Ground-state bootstrap of a double well coupled to two harmonic modes

On the whole of ℝ³, with ħ = 1, H = ½(p_x² + p_y² + p_z²) + V and
  V = (x² − 1)² + 0.5y² + 2x²y² + z² + 3x²z².
Bound the ground energy E₀ on both sides.

Bounds, including derived ones, are rounded outwards (lower ones down, upper ones up). Widths and growth factors come from the printed numbers, and keep two significant digits.

Expanded, V = x⁴ + 2x²y² + 3x²z² − 2x² + 0.5y² + z² + 1. The ground state is invariant under z → −z, y → −y and x → −x. The partial derivatives of V are
  V_x = 4x³ + 4xy² + 6xz² − 4x
  V_y = 4x²y + y
  V_z = 6x²z + 2z
Stationarity, ⟨[H, O]⟩ = 0, gives
  O = xp_x: ⟨p_x²⟩ = 4⟨x⁴⟩ + 4⟨x²y²⟩ + 6⟨x²z²⟩ − 4⟨x²⟩
  O = yp_y: ⟨p_y²⟩ = 4⟨x²y²⟩ + ⟨y²⟩
  O = zp_z: ⟨p_z²⟩ = 6⟨x²z²⟩ + 2⟨z²⟩
So E₀ = ⟨ε⟩, with ε = 3x⁴ + 6x²y² + 9x²z² − 4x² + y² + 2z² + 1.

Every state has ⟨O†O⟩ ≥ 0, and the ground state also has ⟨O†[H, O]⟩ ≥ 0, as O cannot lower its energy. For O = ∂_x + W, with a polynomial W, these are ⟨P⟩ ≥ 0 and ⟨N⟩ ≥ 0, where
  P = xV_x + W² − W_x, N = ½V_xx − 2WV_x + 0.5|∇W|², and likewise in the other variables.

From below:
  O = ∂_x + 0.5x: P₁ = 4x⁴ + 4x²y² + 6x²z² − 3.75x² − 0.5
  O = ∂_y + y: P₂ = 4x²y² + 2y² − 1
  O = ∂_z + 1.4z: P₃ = 6x²z² + 3.96z² − 1.4
  ε − 0.5P₁ − 0.5P₂ − 0.5P₃ = x⁴ + 2x²y² + 3x²z² − 2.125x² + 0.02z² + 2.45
This equals 1.3 + 2x²y² + 0.02z² + 3x²z² + vᵀGv, where the positive pivots of G's Gaussian elimination show that it is a sum of squares:
  v = (x², 1), G = [1, −1.0625; −1.0625, 1.15], pivots ≈ 1.0, 0.021
Hence E₀ ≥ 1.3.

From above:
  O = ∂_x + 4.8x: N₄ = −38.4x⁴ − 38.4x²y² − 57.6x²z² + 44.4x² + 2y² + 3z² + 9.52
  O = ∂_y + 2.6y: N₅ = −20.8x²y² + 2x² − 5.2y² + 3.88
  O = ∂_z + 3.2z: N₆ = −38.4x²z² + 3x² − 12.8z² + 6.12
  −ε − 0.085N₄ − 0.23N₅ − 0.18N₆ = 0.264x⁴ + 2.048x²y² + 2.808x²z² − 0.774x² + 0.026y² + 0.049z² − 3.8032
This equals −4.4 + 0.026y² + 2.048x²y² + 0.049z² + 2.808x²z² + vᵀGv:
  v = (x², 1), G = [0.264, −0.387; −0.387, 0.5968], pivots ≈ 0.26, 0.029
Hence E₀ ≤ 4.4.

Give weight 1 to x, y and z and weight 2 to each momentum. Both conditions, for all O up to a total weight, and stationarity, for products of two such O, form a semidefinite program in the moments. Its least and greatest ⟨H⟩ bound E₀, and its duals are checked exactly. The width between the bounds is relative to the zero-point energy, E₀ − min V ≈ 2.74.

constraints | free moments | lower | upper | width | seconds
⟨V⟩ with position moments only | 9 | 0 | none | — | 0.06
weight 2, without ⟨O†[H, O]⟩ ≥ 0 | 9 | 1.32 | none | — | 0.09
weight 2 (13 operators) | 9 | 1.32 | 4.30 | 1.1 | 0.2
weight 3 (32 operators) | 22 | 2.716 | 2.92 | 0.074 | 0.4
weight 4 (71 operators) | 43 | 2.73501 | 2.7409 | 0.0021 | 0.7
weight 5 (140 operators) | 81 | 2.73518073 | 2.735200 | 7.0×10⁻⁶ | 3
weight 6 (259 operators) | 137 | 2.73518132 | 2.73518147 | 5.5×10⁻⁸ | 28

Trial states give E₀ ≤ 2.779 (Hartree product) and E₀ ≤ 2.73518135 (24 oscillator states a variable). The bootstrap's upper bound passes the first at weight 4.

With constraints left out at weight 4, each bound's distance from the opposite end of the best interval, [2.73518132, 2.73518135], grows by the factor in brackets:

restriction | lower | upper
momenta appear in no product | 2.708 (×160) | 3.71 (×170)
no O above weight 2 mixes three variables | 2.73497 (×1.2) | 2.7430 (×1.4)
⟨O†O⟩ only without momenta | 2.39 (×2000) | 3.02 (×50)
no O of weight 4 acts on x | 2.723 (×71) | 2.90 (×29)
no O of weight 4 acts on y | 2.7325 (×16) | 2.803 (×12)

The same constraints bound other means. The further columns are uncertified.

mean of | certified at weight 4 | a loose optimum at weight 2, without ⟨O†[H, O]⟩ ≥ 0 | Hartree product state
x² | [0.3524, 0.3569] | 1.056 | 0.34
y² | [0.3415, 0.3432] | 0.50 | 0.33
z² | [0.2596, 0.2608] | 0.35 | 0.25
x²y² | [0.10073, 0.10173] | 0 within 10⁻⁴ | 0.11
y²z² | [0.0909, 0.0921] | not fixed | 0.081
x²z² | [0.07663, 0.07745] | 0 within 10⁻⁴ | 0.084
x⁴ | [0.3286, 0.3329] | 1.115 | 0.30
p_x² | [0.7696, 0.7764] | 0.24 | 0.78

The loose optimum has ⟨x⁴⟩/⟨x²⟩² = 1.00, as if |x| took a single value, while the true ratio is in [2.57, 2.69]. O = x − 0.09x³ − 0.11xy² − 0.11xz² has zero mean, ⟨O[H, O]⟩ ≤ 0.3648 and ⟨O²⟩ ≥ 0.2629, so E₁ − E₀ ≤ 1.388 (diagonalization gives 1.367). The variance of z is at least 0.259, so the dipole sum rule makes its polarizability at least 4 × 0.259² ≥ 0.268.